An octomino in the magnetic field B = 2.5

■ ■ · ·
■ ■ · ·
■ ■ ■ ■

These unit squares have the origin at the picture's lower left corner. Bound the lowest eigenvalue λ₁ of the continuum (−i∇ − A)², with curl A = B and hard walls.

Bounds, including that on |A|, are rounded outwards (lower ones down, upper ones up). Percentages come from the printed bounds.

The flux is 2.5×8/2π = 3.18 quanta. Take A = B(−0.1x − 0.6y + 1, 0.4x + 0.1y − 0.6).

hull corner | A/B | squared
(0, 0) | (1, −0.6) | 1.36
(4, 0) | (0.6, 1) | 1.36
(4, 1) | (0, 1.1) | 1.21
(2, 3) | (−1, 0.5) | 1.25
(0, 3) | (−0.8, −0.3) | 0.73

So |A| ≤ 1.17B, and by the triangle inequality no √λₙ moves faster than 1.17 per unit of B. If the bound so carried for level n exceeds Ritz value n − 1, Lehmann–Goerisch restores tight lower bounds below n. Each step thus spends at least one level. At B = 0, where Lehmann–Goerisch starts the chain from Liu's bound on a higher level, 3.4823 ≤ λ₁ ≤ 3.4825. Each row carries one bound to the next field, checks it against the Ritz value below it, and encloses λ₁ there.

at the old B | new B | carried bound | Ritz | λ₁
λ₂₇ ≥ 51.58 | 0.02 | (√51.58 − 0.0234)² ≥ 51.24 | λ₂₆ ≤ 49.53 | 3.482 to 3.483
λ₂₄ ≥ 47.90 | 0.04 | (√47.90 − 0.0234)² ≥ 47.57 | λ₂₃ ≤ 46.12 | 3.482 to 3.483
λ₂₂ ≥ 44.28 | 0.1 | (√44.28 − 0.0702)² ≥ 43.35 | λ₂₁ ≤ 41.97 | 3.483 to 3.484
λ₁₉ ≥ 41.10 | 0.16 | (√41.10 − 0.0702)² ≥ 40.20 | λ₁₈ ≤ 39.07 | 3.484 to 3.485
λ₁₈ ≥ 38.76 | 0.18 | (√38.76 − 0.0234)² ≥ 38.46 | λ₁₇ ≤ 37.57 | 3.485 to 3.486
λ₁₇ ≥ 37.24 | 0.2 | (√37.24 − 0.0234)² ≥ 36.95 | λ₁₆ ≤ 36.20 | 3.485 to 3.487
λ₁₆ ≥ 35.86 | 0.44 | (√35.86 − 0.2808)² ≥ 32.57 | λ₁₅ ≤ 32.19 | 3.499 to 3.500
λ₁₅ ≥ 31.94 | 0.52 | (√31.94 − 0.0936)² ≥ 30.89 | λ₁₄ ≤ 30.16 | 3.506 to 3.507
λ₁₄ ≥ 29.94 | 0.62 | (√29.94 − 0.117)² ≥ 28.67 | λ₁₃ ≤ 28.39 | 3.517 to 3.518
λ₁₃ ≥ 28.16 | 0.74 | (√28.16 − 0.1404)² ≥ 26.68 | λ₁₂ ≤ 26.33 | 3.531 to 3.532
λ₁₂ ≥ 26.16 | 0.84 | (√26.16 − 0.117)² ≥ 24.97 | λ₁₁ ≤ 24.70 | 3.546 to 3.547
λ₁₁ ≥ 24.56 | 0.98 | (√24.56 − 0.1638)² ≥ 22.96 | λ₁₀ ≤ 22.70 | 3.568 to 3.570
λ₁₀ ≥ 22.54 | 1.08 | (√22.54 − 0.117)² ≥ 21.44 | λ₉ ≤ 21.13 | 3.587 to 3.588
λ₉ ≥ 21.09 | 1.36 | (√21.09 − 0.3276)² ≥ 18.18 | λ₈ ≤ 18.08 | 3.648 to 3.649
λ₈ ≥ 18.00 | 1.5 | (√18.00 − 0.1638)² ≥ 16.63 | λ₇ ≤ 16.51 | 3.684 to 3.685
λ₇ ≥ 16.45 | 1.7 | (√16.45 − 0.234)² ≥ 14.60 | λ₆ ≤ 14.44 | 3.740 to 3.742
λ₆ ≥ 14.38 | 1.94 | (√14.38 − 0.2808)² ≥ 12.32 | λ₅ ≤ 12.21 | 3.818 to 3.819
λ₅ ≥ 12.17 | 2.02 | (√12.17 − 0.0936)² ≥ 11.52 | λ₄ ≤ 11.47 | 3.845 to 3.846
λ₄ ≥ 11.41 | 2.2 | (√11.41 − 0.2106)² ≥ 10.03 | λ₃ ≤ 9.848 | 3.912 to 3.913
λ₃ ≥ 9.810 | 2.5 | (√9.810 − 0.351)² ≥ 7.734 | λ₂ ≤ 6.387 | 4.03440 to 4.03459

After 20 steps with 656 quintic functions (7.3 s), 4.03440 ≤ λ₁ ≤ 4.03459, a width of 0.034% of the magnetic shift, which is about 4.03459 − 3.4823 = 0.55229. Also 6.385 ≤ λ₂ ≤ 6.387. The Landau bound λ₁ ≥ B reaches 62% of λ₁, and the diamagnetic bound, which is the field-free 3.4823, reaches 86%. Uncertified, the field-free state has the position covariance C ≈ [0.141, −0.015; −0.015, 0.305], so its shift B² det C/tr C ≈ 0.599 in the best linear gauge is 1.08 times the true one.